Random springs in a harmonic pyrochlore lattice: the zero-point energy

Atoms of mass 1 on the infinite pyrochlore lattice (corner-sharing tetrahedra) have one displacement x each. A site has 6 neighbours. A bond costs ½K(x_i − x_j)², with K = 1. Independently, with probability 1/2, each bond has its stiffness multiplied by 9.
Bound the quantum ground-state energy per atom, e, with ħ = 1.

Bounds and ranges, including those in percent, are rounded outwards (lower ends down, upper ends up). Gaps and other percentages come from the printed bounds.

Let ξ = 1 or 9 be the factor on a bond's stiffness, so that ξ_k = ⟨ξᵏ⟩ = 5, 41, 365, 3281, 29525. With D the force-constant matrix in mass-weighted coordinates, e = ½ tr √D per atom. This is 1.18798 to 1.18802 if every ξ = 1, and 3.56395 to 3.56404 if every ξ = 9. It is jointly concave in the ξ's and, as a trace norm, jointly convex in their square roots. By Jensen's inequality, the uniform crystal with ξ = 5 gives e ≤ 2.657, and that with ξ = 4 = ⟨√ξ⟩² gives e ≥ 2.375. The latter is also the energy of two pure domains, up to rounding.

At most μ₀ = 1 mode per atom can have ω > 0. The moments μ_k = tr Dᵏ per atom are sums over closed walks on the springs. Staying on one has the weight K(1/m_i + 1/m_j), and stepping to another at the same atom ±K/m. Using one bond j times brings a factor ξ_j:
μ₁ = 6ξ₁ = 30
μ₂ = 12ξ₂ + 30ξ₁² = 1242
μ₃ = 24ξ₃ + 180ξ₁ξ₂ + 108ξ₁³ = 59160
μ₄ = 48ξ₄ + 480ξ₁ξ₃ + 270ξ₂² + 1404ξ₁²ξ₂ + 180ξ₁⁴ = 3038958
μ₅ = 96ξ₅ + 1200ξ₁ξ₄ + 1500ξ₂ξ₃ + 4860ξ₁²ξ₃ + 5400ξ₁ξ₂² + 6120ξ₁³ξ₂ − 720ξ₁⁵ = 163817400

Now 2e sums ω over the modes, and μ_k sums ω²ᵏ. By Hölder's inequality, e ≤ ½√(μ₀μ₁) ≤ 2.7387 and e ≥ ½√(μ₁³/μ₂) ≥ 2.3312. Polynomials that are nonnegative for ω ≥ 0 and have no odd power beyond ω, summed over the modes, do better:
(ω − 4)²(ω − 7)²(ω² + 22ω + 149) = ω⁶ − 158ω⁴ + 13605ω² − 74536ω + 116816 ≥ 0, so 149072e ≤ 116816μ₀ + 13605μ₁ − 158μ₂ + μ₃, or e ≤ 2.6021.
ω(ω − 5)²(ω − 7)²(179ω³ + 4296ω² + 37081ω + 120960) = 179ω⁸ − 27717ω⁶ + 1642929ω⁴ − 56182175ω² + 148176000ω ≥ 0, so 296352000e ≥ 56182175μ₁ − 1642929μ₂ + 27717μ₃ − 179μ₄, or e ≥ 2.4994.

Such polynomials with n double roots need the moments up to μ_2n, and the best roots are Gauss nodes. The moments are exact, from an expansion in the fluctuations of ξ with the listed number of terms.
n | μ_2n/μ_(2n−1) | terms | e ≥ | e ≤ | gap/upper bound | seconds from n − 1 to n
2 | 51.4 | 214 | 2.506 | 2.601 | 3.7% | 0.003
3 | 55.8 | 2292 | 2.551 | 2.584 | 1.3% | 0.008
4 | 58.4 | 23403 | 2.5662 | 2.5799 | 0.53% | 0.07
5 | 60.2 | 234023 | 2.5720 | 2.5786 | 0.26% | 1
6 | 61.6 | 2324980 | 2.5745 | 2.5781 | 0.14% | 12
In all, 2.5745 ≤ e ≤ 2.5781.

The random mixture lies 8.3% to 8.6% above two pure domains. At other probabilities, with n = 5:
probability | μ₁ | μ₂ | e ≥ | e ≤ | excess over domains
0.1 | 10.8 | 205.2 | 1.4967 | 1.5091 | 4.9% to 5.9%
0.25 | 18 | 522 | 1.9366 | 1.9483 | 8.6% to 9.4%
0.75 | 42 | 2202 | 3.1038 | 3.1074 | 4.5% to 4.7%
0.9 | 49.2 | 2893.2 | 3.38616 | 3.38861 | 1.79% to 1.88%